Three lower bounds compared for a linear rotor in an axial field

(a) A linear rotor has H = L² + V with V = 2 cos θ + (1/4) cos²θ − 2 cos³θ, in units of its rotational constant. E₀ is its lowest energy. Bound E₀ by a solvable potential, by a factorization and by Temple's inequality.
(b) As in (a), with V = 2 cos θ + (1/2) cos²θ − 2 cos³θ.

Bounds are rounded outwards (lower ones down, upper ones up), and energy variances are rounded up. Gaps, percentages and ratios of misses come from the rounded numbers as printed.

(a) The ground state has no node, so work among functions of θ alone. Here ∇²ψ = ψ″ + ψ′ cot θ, with weight sin θ. With c = cos θ ∈ [−1, 1], V = −2c³ + c²/4 + 2c.

Without V, level n is n(n + 1). Since
  V + 3/4 = −2c³ + c²/4 + 2c + 3/4 = 2(c + 1/2)²(1 − c) + (1/4)(c + 1)² ≥ 0
min–max gives E₀ ≥ −3/4.

For real W(θ), integrating ‖ψ′ + Wψ‖² by parts gives H = A†A + U, with A = d/dθ + W and U = V + div W − W², where div W = W′ + W cot θ. As A†A ≥ 0, E₀ ≥ inf U, and a number lies under U if the difference can be written with no negative term. With W = (bc² + a) sin θ, U = b²c⁶ + (2ab − b²)c⁴ + (4b − 2)c³ + (a² − 2ab + 1/4)c² + (2a − 2b + 2)c − a², and inf U is largest near a = −0.348 and b = 0.542. For W = (3c²/5 − 2/5) sin θ,
  div W = 12c³/5 − 2c and W² = −9c⁶/25 + 21c⁴/25 − 16c²/25 + 4/25
  U = 9c⁶/25 − 21c⁴/25 + 2c³/5 + 89c²/100 − 4/25
  U + 4/25 = 9c⁶/25 − 21c⁴/25 + 2c³/5 + 89c²/100 = (9/25)c²(c² − 7/8)² + c²(c + 1)(61/100 − 21c/100) + 7c²/1600 ≥ 0
so E₀ ≥ −4/25 = −0.16.

Let E₁ be the next level in this sector. Without V, level n is n(n + 1). Since
  V + 3/4 = −2c³ + c²/4 + 2c + 3/4 = 2(c + 1/2)²(1 − c) + (1/4)(c + 1)² ≥ 0
min–max gives E₁ ≥ 2 − 3/4 = 5/4. If E₁ ≥ ρ, then (H − E₀)(H − ρ) ≥ 0, so a state of mean energy η < ρ and variance σ² gives Temple's bounds η − σ²/(ρ − η) ≤ E₀ ≤ η.

For ψ = 1 − c/3, Hψ = 2c⁴/3 − 25c³/12 − 5c²/12 + 4c/3. Averaging over the normalized measure, ⟨cⁿ⁺²⟩/⟨cⁿ⟩ = (n + 1)/(n + 3) and odd moments vanish, so ⟨c²⟩ = 1/3, ⟨c⁴⟩ = 1/5, ⟨c⁶⟩ = 1/7 and ⟨c⁸⟩ = 1/9. Then
  ‖ψ‖² = ⟨c²/9 − 2c/3 + 1⟩ = 1/27 + 1 = 28/27
  (ψ, Hψ) = ⟨−2c⁵/9 + 49c⁴/36 − 35c³/18 − 31c²/36 + 4c/3⟩ = 49/180 − 31/108 = −2/135
  ‖Hψ‖² = ⟨4c⁸/9 − 25c⁷/9 + 545c⁶/144 + 253c⁵/72 − 775c⁴/144 − 10c³/9 + 16c²/9⟩ = 4/81 + 545/1008 − 155/144 + 16/27 = 241/2268
so η = (−2/135)/(28/27) = −1/70 and σ² = (241/2268)/(28/27) − (1/70)² = 859/8400. Thus E₀ ≥ −1/70 − (859/8400)/(5/4 + 1/70) = −1415/14868 > −0.096.

So −0.096 ≤ E₀ ≤ −0.014, a gap of 12% of the zero-point energy (0.669). Numerically (uncertified) E₀ ≈ −0.0236. On the same scale the lower bounds −0.750, −0.160 and −0.096 miss it by 109%, 20% and 11%, and the upper by 1.4%. Here Temple's inequality comes 0.1364/0.0724 ≈ 1.9 times closer than the factorization.

(b) With c = cos θ ∈ [−1, 1], V = −2c³ + c²/2 + 2c.

Without V, level n is n(n + 1). Since
  V + 5/8 = −2c³ + c²/2 + 2c + 5/8 = (c + 1/2)²(5/2 − 2c) ≥ 0
min–max gives E₀ ≥ −5/8.

With W = (bc² + a) sin θ, U = b²c⁶ + (2ab − b²)c⁴ + (4b − 2)c³ + (a² − 2ab + 1/2)c² + (2a − 2b + 2)c − a², and inf U is largest near a = −0.293 and b = 0.593. For W = (5c²/8 − 5/16) sin θ,
  div W = 5c³/2 − 15c/8 and W² = −25c⁶/64 + 25c⁴/32 − 125c²/256 + 25/256
  U = 25c⁶/64 − 25c⁴/32 + c³/2 + 253c²/256 + c/8 − 25/256
  U + 1/8 = (c + 1)[(625/7168)(c + 14/25)² + (25/64)c²(c + 1)(1 − c)² + 2959c²/7168] ≥ 0
so E₀ ≥ −1/8 = −0.125.

Without V, level n is n(n + 1). Since
  V + 5/8 = −2c³ + c²/2 + 2c + 5/8 = (c + 1/2)²(5/2 − 2c) ≥ 0
min–max gives E₁ ≥ 2 − 5/8 = 11/8.

For ψ = 1 − c/2, Hψ = c⁴ − 9c³/4 − c²/2 + c. Averaging over the normalized measure, ⟨cⁿ⁺²⟩/⟨cⁿ⟩ = (n + 1)/(n + 3) and odd moments vanish, so ⟨c²⟩ = 1/3, ⟨c⁴⟩ = 1/5, ⟨c⁶⟩ = 1/7 and ⟨c⁸⟩ = 1/9. Then
  ‖ψ‖² = ⟨c²/4 − c + 1⟩ = 1/12 + 1 = 13/12
  (ψ, Hψ) = ⟨−c⁵/2 + 17c⁴/8 − 2c³ − c² + c⟩ = 17/40 − 1/3 = 11/120
  ‖Hψ‖² = ⟨c⁸ − 9c⁷/2 + 65c⁶/16 + 17c⁵/4 − 17c⁴/4 − c³ + c²⟩ = 1/9 + 65/112 − 17/20 + 1/3 = 881/5040
so η = (11/120)/(13/12) = 11/130 and σ² = (881/5040)/(13/12) − (11/130)² < 0.155. Thus E₀ ≥ 11/130 − 0.155/(11/8 − 11/130) = −3097/87230 > −0.036.

So −0.036 ≤ E₀ ≤ 0.085, a gap of 18% of the zero-point energy (0.685). Numerically (uncertified) E₀ ≈ 0.0599. On the same scale the lower bounds −0.625, −0.125 and −0.036 miss it by 100%, 27% and 14%, and the upper by 3.7%. Here Temple's inequality comes 0.1849/0.0959 ≈ 1.9 times closer than the factorization.